18 + 2 unequal charges on the sphere S² with the Riesz repulsion 1/r²

20 classical particles lie on the unit sphere in ℝ³: 18 of kind A with charge q = 1 and 2 of kind B with charge q = 2. A pair at chord distance r has the energy qq′ times 1/r². Enclose the lowest total energy E₀.

Bounds are rounded outwards (lower ones down, upper ones up). Unless stated otherwise, gaps come from the printed bounds, and shares of the gap are rounded so that they add up.

With t = x·y = 1 − r²/2, two unit charges have f(t) = 1/(2 − 2t). The zonal polynomials of S² are P₁ = t, P₂ = (3t² − 1)/2, P₃ = (5t³ − 3t)/2, P₄ = (35t⁴ − 30t² + 3)/8, … By the addition theorem, Σ_ij z_i z_j P_k(t_ij) ≥ 0 for any weights z.

First take z = q. Then any h = Σ c_k P_k ≤ f with c₁, c₂, … ≥ 0 gives E₀ ≥ [484c₀ − 26h(1)]/2, as Σq = 22 and Σq² = 26. That is the Delsarte–Yudin problem for M = 242/13 ≈ 18.615 equal particles. If their low multipoles vanished, a particle's partners would have Σ t^j = M⟨t^j⟩ − 1, with the uniform average ⟨t^j⟩, that is −1, 5.2051, −1, 2.7231, −1, 1.6593, … The best h of degree m touches f at the nodes t of their Gauss or Radau rule, with weights w, and proves 13 Σ w f. The table uses the unrounded t and w.
m | t (w) | f(t) | lower bound
1 | −0.057 (17.62) | 0.4731 | 108.3
2 | −1 (4.36), 0.253 (13.26) | 0.2500, 0.6694 | 129.5
3 | −0.609 (8.62), 0.472 (9) | 0.3107, 0.9475 | 145.6
4 | −1 (1.87), −0.354 (8.72), 0.564 (7.02) | 0.2500, 0.3691, 1.147 | 152.70
5 | −0.806 (4.47), −0.125 (7.44), 0.619 (5.71) | 0.2769, 0.4444, 1.312 | 156.40
6 | −1 (0.84), −0.681 (4.78), −0.042 (6.65), 0.633 (5.34) | 0.2500, 0.2975, 0.4800, 1.361 | 157.15

A single h touches f at the same t for all pairs, whatever their charges. Instead give pairs of the kinds a and b their own h_ab = c_ab + Σ G_k[a, b] P_k ≤ f. If the matrices G_k are positive semidefinite, each multipole term T_k = ½ Σ_ij q_i q_j G_k[a_i, a_j] P_k(t_ij) is nonnegative, and E is a constant plus Σ_pairs qq′(f − h_ab) + Σ T_k. A certificate of degree 4, checked in interval arithmetic, is
h_AA = 0.81659 + 1.104 P₁ + 0.8508 P₂ + 0.5091 P₃ + 0.1957 P₄
h_AB = 0.78694 + 0.9888 P₁ + 0.6997 P₂ + 0.3655 P₃ + 0.1176 P₄
h_BB = 0.75191 + 0.8857 P₁ + 0.5755 P₂ + 0.2625 P₃ + 0.0707 P₄
The G_k pass an exact positivity test, with determinants 8.7×10⁻⁵, 5.5×10⁻⁵, 4.9×10⁻⁵, 6.2×10⁻⁶. The constant is qq′c_ab for each pair, less ½q² Σ_k G_k[a, a] for each particle:
E₀ ≥ 153 × 0.81659 + 72 × 0.78694 + 4 × 0.75191 − 9 × 2.6596 − 4 × 1.7944 = 153.49159.

Semidefinite programs give the best certificates. The middle columns are the dual optimum's nearest shell with at least 0.05 partners, as t (partners), and are uncertified.
degree | A around A | A around B | B around B | lower bound | seconds
1 | −0.04 (17) | −0.088 (18) | −0.138 (1) | 108.4 | 0.08
2 | 0.276 (12.54) | 0.209 (14.88) | −1 (1) | 129.7 | 0.1
4 | 0.597 (6.66) | 0.497 (7.69) | 0.378 (0.29) | 153.51 | 0.2
5 | 0.658 (5.23) | 0.538 (6.96) | −0.848 (1) | 157.69 | 0.2
7 | 0.676 (4.7) | 0.578 (6.05) | −0.291 (0.68) | 159.023 | 0.3
12 | 0.677 (4.66) | 0.578 (6.03) | −0.349 (0.87) | 159.065 | 0.6
20 | 0.677 (4.65) | 0.578 (6.04) | −0.357 (0.88) | 159.067 | 1.0

The best of 800 numerical descents (point group C2v) has its nearest pairs in these ranges (up to four in a row).
pairs | t (partners) | energy of all such pairs
A around A | 0.72 to 0.66 (4.11), 0.56 (0.44), 0.45 (0.22), 0.37 (0.22) | 112.913
A around B | 0.58 to 0.56 (5), −0.01 (2), −0.07 (2), −0.13 (2) | 43.212
B around B | 0.42 (1) | 3.457
So 159.067 ≤ E₀ ≤ 159.582. Relative to the upper bound, the gap is 1.5% with a single h of degree 6, and with matrices 32% at degree 1, 19% at 2, 3.8% at 4, 1.2% at 5, 0.35% at 7, 0.32% at 12 and 0.32% at 20.

From unrounded values, the last gap comes from f − h on AA pairs (37%), T₆ (17%), T₇ (16%), T₄ (6%) and other terms, each no larger (24% in all). In the degree-20 certificate, the top eigenvectors of G₁, G₂, …, times the charges, weight a B 1.71, 1.53, 1.32, 1.04, 0.68, 0.15, −0.93 times as much as an A, against the charge ratio 2.